Moment hierarchy for the spin-1 Heisenberg model on the maple-leaf lattice, J = (1, 0.2, 0.8)

Spins 1 sit on the infinite maple-leaf lattice (3⁴.6). Its 2D cell has six sites (A1 to A6), and A4(0,−1) is A4 shifted by (0,−1) cells. Each cell's 15 bonds form three symmetry classes:
class 1, J₁ = 1: A1–A2, A1–A5, A2–A5, A3–A4, A3–A6, A4–A6 (making triangles)
class 2, J₂ = 0.2: A1–A4(0,−1), A2–A6, A3–A5(−1,0) (making dimers)
class 3, J₃ = 0.8: A1–A3(1,0), A1–A6(0,−1), A2–A3, A2–A4(0,−1), A4–A5(−1,0), A5–A6 (making hexagons)
H = Σ J Sᵢ·Sⱼ counts each bond once, with ħ = 1. Bound the ground-state energy per site, e.

Bounds and proved ranges are rounded outwards (lower ends down, upper ends up), and a tiny safety margin can shift even round values. Gaps and percentages come from the printed numbers.

Let c₁, c₂, c₃ be the means of ⟨S·S⟩ over each class. Then e = c₁ + 0.1 c₂ + 0.8 c₃. Adding angular momenta shows 2c₁ + 2c₃ ≥ −5 on a four-arm star (A1, A2, A5, A3(1,0), A6(0,−1)), c₁ + c₂ + c₃ ≥ −3 on a triangle (A1, A5, A3(1,0)) and 3c₁ ≥ −3 on a triangle (A1, A2, A5). Multiplying by 0.35, 0.1 and 1/15 and summing gives e ≥ −2.2500.

Any state bounds e from above. These repeat a unit along the given cell vectors, perhaps with commuting or disjoint gates on top, so that interval arithmetic can evaluate them on the infinite lattice.
optimized unit | repeated by | e ≤
18 unentangled spins | (1,2) (1,−1) | −1.2549
18 spins with 45 commuting gates exp(−iθSᶻSᶻ), one a bond, in local axes | (1,2) (1,−1) | −1.4878
two 9-site clusters | (1,2) (1,−1) | −1.4503
two 9-site clusters joined by six 3-site gates | (1,2) (1,−1) | −1.5224

The matrix ⟨P†Q⟩ over any list of operators is positive semidefinite in every state. A ground state averaged over symmetries keeps its energy, so entries can be equated under translations and 6 point operations, and many vanish or coincide by spin symmetries and time reversal. Optimizing over the remaining entries, or moments, is a semidefinite program, whose dual certificate is verified in interval arithmetic. The list is centred on A1, with 1 included, and reach is the sum of an operator's sites' distances from the centre, in bonds. For example, with A1, A2, A4(0,−1) as sites 0 to 2, the matrix's real part, summed over components, includes
P \ Q | S₀ | S₁ | S₂ | iS₀×S₁ | iS₀×S₂
S₀ | 2 | c₁ | c₂ | −c₁ | −c₂
S₁ | c₁ | 2 | c₃ | c₁ | 0
S₂ | c₂ | c₃ | 2 | 0 | c₂
iS₀×S₁ | −c₁ | c₁ | 0 | 4 − c₁ − ⟨(S₀·S₁)²⟩ | 2c₃ − Re⟨(S₀·S₁)(S₀·S₂)⟩
iS₀×S₂ | −c₂ | 0 | c₂ | 2c₃ − Re⟨(S₀·S₁)(S₀·S₂)⟩ | 4 − c₂ − ⟨(S₀·S₂)²⟩

rung | operators added (how many) | moments | e ≥ | relative gap to −1.5224 | uncertified c₁, c₂, c₃ | seconds
1 | Sᵢ to reach 1 (6) | 8 | −2.5100 | 65% | −1.00, 0.80, −1.99 | <0.1
2 | Sᵢ to reach 3 (30) | 59 | −2.5100 | 65% | −1.00, 0.79, −1.99 | <0.1
3 | Sᵢ·Sⱼ on bonds to reach 4 (27) | 174 | −2.5100 | 65% | −1.00, 0.79, −1.99 | <0.1
4 | Sᵢ×Sⱼ on bonds to reach 4 (27) | 372 | −1.6878 | 11% | −0.73, 0.40, −1.25 | 0.1
5 | rank-2 SᵢSⱼ on bonds to reach 4 (27) | 372 | −1.6878 | 11% | −0.73, 0.40, −1.25 | 0.1
6 | products of spins two steps apart to reach 2 (45) | 872 | −1.6665 | 9.5% | −0.73, 0.44, −1.23 | 0.4
7 | three-spin products to reach 2 (40) | 1183 | −1.6478 | 8.2% | −0.69, 0.41, −1.25 | 1
8 | Sᵢ to reach 4 (49); Sᵢ·Sⱼ on bonds to reach 5 (48); Sᵢ×Sⱼ on bonds to reach 7 (90); rank-2 SᵢSⱼ on bonds to reach 5 (48); products of spins two steps apart to reach 3 (81); three-spin products to reach 4 (160) | 6979 | −1.6205 | 6.4% | −0.68, 0.40, −1.23 | 82
Rank 2 is the symmetric traceless part of the tensor product, and pairs two steps apart get all three products. Three-spin products live on connected triples, as Sᵢ(Sⱼ·Sₖ) and Sᵢ·(Sⱼ×Sₖ). The levels of a two-arm star require 2c₃ ≥ −3, but rungs 1, 2 and 3 have −3.98, −3.98 and −3.98. Rung 4 has −2.50.

Starting from rung 7's −1.6478, each group of operators is either dropped or extended by one shell, and the extensions' gains were used to choose rung 8:
operators | e ≥ if dropped | next reach (how many) | moments | e ≥ if extended
Sᵢ | −1.7097 | 4 (49) | 1651 | −1.6438
Sᵢ·Sⱼ on bonds | −1.6643 | 5 (48) | 1411 | −1.6467
Sᵢ×Sⱼ on bonds | −1.7242 | 5 (48) | 1639 | −1.6406
rank-2 SᵢSⱼ on bonds | −1.6478 | 5 (48) | 1867 | −1.6478
products of spins two steps apart | −1.6660 | 3 (81) | 1561 | −1.6447
three-spin products | −1.6665 | 3 (100) | 2400 | −1.6377
Dropping Sᵢ×Sⱼ on bonds costs most, 0.0764 or 61% of that rung's gap. Of the extensions that were run, that of three-spin products gains most, 0.0101 or 8.1% of that rung's gap.

Rung 8 raises the −2.2500 worked out above to −1.6205, with a separate certificate that isn't printed. So −1.6205 ≤ e ≤ −1.5224, which is 0.2675 to 0.3656 below the unentangled state's −1.2549. Diagonalizing 12 sites with periods (1,2) (1,0) gives an uncertified −1.5075, which the upper bound rules out for the infinite lattice. Minimizing and maximizing a mean under rung 7 and e ≤ −1.5224 bounds it too.
symmetry-averaged mean | rung 8, uncertified | best trial state | proved range
c₁ | −0.678 | −0.646 | −0.869 to −0.426
c₂ | 0.395 | 0.380 | −0.208 to 0.809
c₃ | −1.227 | −1.144 | −1.412 to −0.849
S·S on A1–A6 (2 steps) | 0.474 | not run | −0.077 to 0.855
S·S on A1–A2(1,0) (2 steps) | 0.810 | not run | ≥ 0.083
S·S on A1–A4(1,−1) (3 steps) | −0.793 | not run | −1.403 to 0.349
S·S on A1–A4 (3 steps) | −0.728 | not run | not run
S·S on A1–A3(1,1) (4 steps) | 0.439 | not run | not run

At other values of J₂, rung 7 and a state with commuting gates, its repeating unit and angles chosen afresh for each row, give these bounds, beside the rung's uncertified means:
J₂ | e ≥ | e ≤ | relative gap | c₁ | c₂ | c₃ | S·S on A1–A6
−0.4 | −1.8061 | −1.6407 | 10% | −0.69 | 0.63 | −1.24 | 0.30
−0.2 | −1.7464 | −1.5830 | 10% | −0.69 | 0.57 | −1.25 | 0.36
0 | −1.6931 | −1.5316 | 11% | −0.69 | 0.50 | −1.25 | 0.43
0.4 | −1.6126 | −1.4534 | 11% | −0.69 | 0.29 | −1.22 | 0.57
0.6 | −1.5911 | −1.4306 | 11% | −0.69 | 0.13 | −1.17 | 0.64
1 | −1.6091 | −1.4321 | 12% | −0.67 | −0.35 | −0.95 | 0.73